H₄³⁺ as an irregular cluster: a two-sided bound from Temple's inequality, with the next level bounded by Sturmians

An electron moves around these fixed nuclei, with positions (x, y, z) in bohr:
  1: charge 1 at (0.71, 0.15, 0.14)
  2: charge 1 at (0.08, −0.27, −0.35)
  3: charge 1 at (−0.35, −0.36, 0.26)
  4: charge 1 at (−0.43, 0.48, −0.05)
E is the ground-state energy. In atomic units, without the constant repulsion between the nuclei, H = −∇²/2 + V, where V is the sum over the nuclei of −(charge)/(distance from the nucleus). Write Δ for ∇².
A variational calculation with many Gaussians gives E ≈ −3.7395 (computed). It guides the search, but the proof does not rely on it. The task is to bound E from both sides, without a basis set. Proved bounds are rounded outwards at each step, and the window comes from the printed bounds.

Let E₁ be the next level. On these states (H − E)(H − E₁) ≥ 0, as no level lies between. For a trial state with mean ⟨H⟩ < E₁ and variance σ² = ⟨H²⟩ − ⟨H⟩², that gives
  ⟨H⟩ − σ²/(E₁ − ⟨H⟩) ≤ E ≤ ⟨H⟩ (Temple's inequality).
E₁ may be replaced by a proved lower bound that is still above ⟨H⟩, but not by a variational estimate, which is too high. So first bound E₁ from below.

Let T = (k² − ∇²)/2. By the Birman–Schwinger principle, H has as many levels below −k²/2 as −kT⁻¹V has eigenvalues above k. For one nucleus of charge Z, that operator's eigenvalues are Z/n, and its eigenfunctions are the Sturmians of shell n, which are hydrogen-like orbitals that all have the exponent k. Keep the shells n ≤ N on each nucleus, and raise its other eigenvalues to Z/(N + 1). In the inner product ⟨f|T|g⟩, that gives
  −kT⁻¹V ≤ C + F,
where the number C is the sum of Z/(N + 1) over the nuclei, and F is the sum of Z(1/n − 1/(N + 1)) times the projection on each shell that is kept. F has finite rank, so its eigenvalues are those of a small matrix of the Sturmians' overlaps. These are polynomials times exponentials, such as (1 + kR) exp(−kR) for two 1s Sturmians a distance R apart. If C plus F's second largest eigenvalue on these states is at most k, then E₁ ≥ −k²/2. Here are the smallest such k, rounded up, as shells are added:
  N | size of the matrix | C | k | F's two largest eigenvalues | −k²/2, rounded down
  1 | 4 | 2.000 | 2.42 | 0.992, 0.414 | −2.93
  2 | 20 | 1.333 | 2.07 | 1.708, 0.731 | −2.15
  3 | 56 | 1.000 | 2.03 | 2.048, 1.020 | −2.07
At k = 2.03, the condition was verified in interval arithmetic, which proves E₁ ≥ −2.07.

Terms that are alike share a coefficient, and are written as sums:
  Σ is over all the nuclei
  Σ_C is over nucleus 3
  Σ_D is over nucleus 4
  Σ_K is over the pair (2, 3), 0.75 apart
  Σ_L is over the pair (1, 2), 0.90 apart
  Σ_M is over the pair (3, 4), 0.90 apart
  Σ_N is over the pair (2, 4), 0.96 apart
  Σ_O is over the pair (1, 3), 1.2 apart
  Σ_P is over the pair (1, 4), 1.2 apart
  Σ_T is over the triple (2, 3, 4)
  Σ_U is over the triple (1, 2, 3)
Inside a sum, a, b and d are the electron's distances from the first, second and third nucleus. So |∇a| = 1 and Δa = 2/a, and c = ∇a·∇b is the cosine of the angle between the directions to the two nuclei. Also r² = x² + y² + z².

Now take ψ = P, with P a combination of Slater-like functions, so that Hψ = VP − ΔP/2. The variance is the mean square of Hψ/ψ − ⟨H⟩, the deviation of the local energy. The tables of regions show where that is large, but do not steer the search. Each round scans a fixed list of functions, with exponents and constants sized from the variational calculation, skipping any that are nearly combinations of those in use. Of the candidates that do not raise ⟨H⟩ too far, it keeps the one that gives the least σ². The others shown are sampled afterwards, favouring a low σ² or ⟨H⟩ but leaving out near-ties with the one kept. These rounds are only computed, and the last state is then treated rigorously.

Using the computed E, draw an exponent at random near 0.9√(−2E), and round it. Start with equal orbitals on all the nuclei, P = Σ(exp(−2.3a)).
Then ⟨H⟩ ≈ −3.65 and σ² ≈ 1.9. Temple's correction is about 1.9/1.6 ≈ 1.2.

Round 1. The variance comes from these regions:
  region | probability | share of σ² | mean deviation there
  within 0.3 of nucleus 1 | 3% | 27% | 2.4
  within 0.3 of nucleus 2 | 4% | 14% | 0.8
  within 0.3 of nucleus 3 | 4% | 17% | 1.2
  within 0.3 of nucleus 4 | 4% | 23% | 1.9
  in between | 74% | 19% | −0.3
  over 1 from every nucleus | 11% | under 0.5% | 0.15
Some of the candidates have these Laplacians:
  f = exp(−4√(2 + r²)), Δf = (16r²/(2 + r²) + 4r²/((2 + r²)√(2 + r²)) − 12/√(2 + r²)) exp(−4√(2 + r²)).
  f = Σ_C(a³ exp(−2.3a)), Δf = Σ_C((12a − 18.4a² + 5.29a³) exp(−2.3a)).
  f = Σ_D(a³ exp(−2.3a)), Δf = Σ_D((12a − 18.4a² + 5.29a³) exp(−2.3a)).
With the coefficients that minimize σ² for each of the 90 candidates, the results include:
  function | its coefficient | ⟨H⟩ | σ²
  exp(−4√(2 + r²)) | 390 | −3.730 | 0.0836
  Σ_U(exp(−0.77a − 0.77b − 0.77d)) | 9.9 | −3.684 | 0.194
  Σ_C(a³ exp(−2.3a)) | 0.93 | −3.433 | 1.52
  Σ_D(a³ exp(−2.3a)) | 0.92 | −3.441 | 1.51
Keep exp(−4√(2 + r²)). Rounded, P = Σ(exp(−2.3a)) + 400 exp(−4√(2 + r²)).
Then ⟨H⟩ ≈ −3.730 and σ² ≈ 0.084. Temple's correction is about 0.084/1.7 ≈ 0.049.

Round 2. The variance comes from these regions:
  region | probability | share of σ² | mean deviation there
  within 0.3 of nucleus 1 | 3% | 16% | 0.3
  within 0.3 of nucleus 2 | 4% | 25% | −0.5
  within 0.3 of nucleus 3 | 4% | 11% | −0.4
  within 0.3 of nucleus 4 | 3% | 6% | −0.03
  in between | 78% | 38% | 0.06
  over 1 from every nucleus | 8% | 4% | −0.18
Some of the candidates have these Laplacians:
  f = Σ_N(exp(−2.3b)/(1 + a)), Δf = Σ_N((−4.6/(b(1 + a)) + 5.29/(1 + a) − 2/(a(1 + a)²) + 4.6c/(1 + a)² + 2/(1 + a)³) exp(−2.3b)).
  f = Σ_N(exp(−1.15a − 1.15b)/(a + b)), Δf = Σ_N((−2.3/(a(a + b)) − 2.3/(b(a + b)) + 2.645(1 + c)/(a + b) − 2/(a(a + b)²) − 2/(b(a + b)²) + 4.6(1 + c)/(a + b)² + 4(1 + c)/(a + b)³) exp(−1.15a − 1.15b)).
  f = y² exp(−4√(0.5 + r²)), Δf = (2 + 16r²y²/(0.5 + r²) + 4r²y²/((0.5 + r²)√(0.5 + r²)) − 28y²/√(0.5 + r²)) exp(−4√(0.5 + r²)).
  f = Σ_K(exp(−1.15a − 1.15b)), Δf = Σ_K((−2.3/a − 2.3/b + 2.645(1 + c)) exp(−1.15a − 1.15b)).
With the coefficients that minimize σ² for each of the 89 candidates, the results include:
  function | its coefficient | ⟨H⟩ | σ²
  Σ_N(exp(−2.3b)/(1 + a)) | no gain (meaning under about 1%)
  Σ_N(exp(−1.15a − 1.15b)/(a + b)) | 0.38 | −3.7313 | 0.0727
  Σ_T(exp(−0.77a − 0.77b − 0.77d)) | 3.1 | −3.7339 | 0.0369
  y² exp(−4√(0.5 + r²)) | −2.5 | −3.7305 | 0.0824
  Σ_K(exp(−1.15a − 1.15b)) | 1.4 | −3.7359 | 0.0406
Keep Σ_T(exp(−0.77a − 0.77b − 0.77d)). Rounded, P = Σ(exp(−2.3a)) + 300 exp(−4√(2 + r²)) + 3 Σ_T(exp(−0.77a − 0.77b − 0.77d)).
Then ⟨H⟩ ≈ −3.734 and σ² ≈ 0.037. Temple's correction is about 0.037/1.7 ≈ 0.022.

Round 3. The variance comes from these regions:
  region | probability | share of σ² | mean deviation there
  within 0.3 of nucleus 1 | 2% | 20% | −0.1
  within 0.3 of nucleus 2 | 5% | 21% | −0.34
  within 0.3 of nucleus 3 | 4% | 4% | −0.11
  within 0.3 of nucleus 4 | 3% | 9% | 0.15
  in between | 77% | 44% | 0.02
  over 1 from every nucleus | 9% | 2% | −0.01
Some of the candidates have these Laplacians:
  f = Σ_L(exp(−0.46a − 1.84b)), Δf = Σ_L((−0.92/a − 3.68/b + 0.2116(17 + 8c)) exp(−0.46a − 1.84b)).
  f = Σ_O(ab exp(−3a − 3b)), Δf = Σ_O((2a/b + 2b/a − 6a(2 + c) − 6b(2 + c) + 2c + 18ab(1 + c)) exp(−3a − 3b)).
  f = Σ_N(exp(−1.15a − 2.3b)), Δf = Σ_N((−2.3/a − 4.6/b + 1.3225(5 + 4c)) exp(−1.15a − 2.3b)).
  f = Σ_M(exp(−1.84a − 0.46b)), Δf = Σ_M((−3.68/a − 0.92/b + 0.2116(17 + 8c)) exp(−1.84a − 0.46b)).
  f = Σ_L(exp(−1.15a − 2.3b)), Δf = Σ_L((−2.3/a − 4.6/b + 1.3225(5 + 4c)) exp(−1.15a − 2.3b)).
With the coefficients that minimize σ² for each of the 88 candidates, the results include:
  function | its coefficient | ⟨H⟩ | σ²
  Σ_L(exp(−0.46a − 1.84b)) | 0.53 | −3.7366 | 0.0243
  Σ_O(ab exp(−3a − 3b)) | 5.5 | −3.7344 | 0.0347
  Σ_U(exp(−0.77a − 0.77b − 0.77d)) | 2.8 | −3.7372 | 0.0151
  Σ_N(exp(−1.15a − 2.3b)) | −0.30 | −3.7341 | 0.0349
  Σ_M(exp(−1.84a − 0.46b)) | no gain
  Σ_L(exp(−1.15a − 2.3b)) | 0.85 | −3.7368 | 0.0204
Keep Σ_U(exp(−0.77a − 0.77b − 0.77d)). Rounded, P = Σ(exp(−2.3a)) + 220 exp(−4√(2 + r²)) + 3.5 Σ_T(exp(−0.77a − 0.77b − 0.77d)) + 3 Σ_U(exp(−0.77a − 0.77b − 0.77d)).
Then ⟨H⟩ ≈ −3.7371 and σ² ≈ 0.015. Temple's correction is about 0.015/1.7 ≈ 0.0088.

Round 4. The variance comes from these regions:
  region | probability | share of σ² | mean deviation there
  within 0.3 of nucleus 1 | 2% | 19% | −0.04
  within 0.3 of nucleus 2 | 5% | 18% | −0.18
  within 0.3 of nucleus 3 | 4% | 1% | −0.04
  within 0.3 of nucleus 4 | 3% | 13% | −0.21
  in between | 77% | 40% | 0.01
  over 1 from every nucleus | 9% | 9% | 0.10
Some of the candidates have these Laplacians:
  f = Σ_K(ab exp(−1.15a − 1.15b)), Δf = Σ_K((2a/b + 2b/a − 2.3a(2 + c) − 2.3b(2 + c) + 2c + 2.645ab(1 + c)) exp(−1.15a − 1.15b)).
  f = Σ_O(a² exp(−2.3b)), Δf = Σ_O((6 − 4.6a²/b + 5.29a² − 9.2ac) exp(−2.3b)).
With the coefficients that minimize σ² for each of the 87 candidates, the results include:
  function | its coefficient | ⟨H⟩ | σ²
  Σ_L(exp(−1.15a − 2.3b)) | 0.58 | −3.7383 | 0.0101
  Σ_K(ab exp(−1.15a − 1.15b)) | −0.32 | −3.7382 | 0.0117
  Σ_O(a² exp(−2.3b)) | −0.041 | −3.7377 | 0.0144
  Σ_N(exp(−1.15a − 2.3b)) | 0.36 | −3.7375 | 0.0138
Keep Σ_L(exp(−1.15a − 2.3b)). Rounded, P = Σ(exp(−2.3a)) + 260 exp(−4√(2 + r²)) + 3.6 Σ_T(exp(−0.77a − 0.77b − 0.77d)) + 2 Σ_U(exp(−0.77a − 0.77b − 0.77d)) + 0.6 Σ_L(exp(−1.15a − 2.3b)).
Then ⟨H⟩ ≈ −3.7384 and σ² ≈ 0.010. Temple's correction is about 0.010/1.7 ≈ 0.0059.

Round 5. The variance comes from these regions:
  region | probability | share of σ² | mean deviation there
  within 0.3 of nucleus 1 | 2% | 27% | −0.10
  within 0.3 of nucleus 2 | 5% | 3% | −0.02
  within 0.3 of nucleus 3 | 4% | 11% | −0.13
  within 0.3 of nucleus 4 | 3% | 14% | −0.16
  in between | 77% | 38% | 0.01
  over 1 from every nucleus | 9% | 7% | 0.05
Some of the candidates have these Laplacians:
  f = Σ_M((a − b)² exp(−1.15a − 1.15b)), Δf = Σ_M((4(a − b)/a − 2.3(a − b)²/a − 4(a − b)/b − 2.3(a − b)²/b + 4(1 − c) + 2.645(1 + c)(a − b)²) exp(−1.15a − 1.15b)).
  f = Σ_P((a² − b²) exp(−6a)), Δf = Σ_P((−36a + 12b²/a + 36a² − 36b² + 24bc) exp(−6a)).
  f = Σ_M(exp(−3a − 3b)), Δf = Σ_M((−6/a − 6/b + 18 + 18c) exp(−3a − 3b)).
With the coefficients that minimize σ² for each of the 86 candidates, the results include:
  function | its coefficient | ⟨H⟩ | σ²
  Σ_M((a − b)² exp(−1.15a − 1.15b)) | 0.21 | −3.7384 | 0.00902
  Σ_P((a² − b²) exp(−6a)) | 0.041 | −3.7384 | 0.00794
  Σ_M(exp(−3a − 3b)) | 0.86 | −3.7387 | 0.00846
Keep Σ_P((a² − b²) exp(−6a)). Rounded, P = Σ(exp(−2.3a)) + 250 exp(−4√(2 + r²)) + 3 Σ_T(exp(−0.77a − 0.77b − 0.77d)) + 2 Σ_U(exp(−0.77a − 0.77b − 0.77d)) + 0.5 Σ_L(exp(−1.15a − 2.3b)) + 0.04 Σ_P((a² − b²) exp(−6a)).
Then ⟨H⟩ ≈ −3.7385 and σ² ≈ 0.0081. Temple's correction is about 0.0081/1.7 ≈ 0.0048.
One more round still finds a gain, but only five rounds were planned, so stop here.

For the last state kept, integration with interval arithmetic on boxes, with separate bounds at the nuclei and far away, gives −3.73893 ≤ ⟨H⟩ ≤ −3.73806 and σ² ≤ 0.00820. Temple's correction is at most 0.00820/1.66 ≤ 0.00494, which proves −3.74387 ≤ E ≤ −3.73806, a window of 0.0058.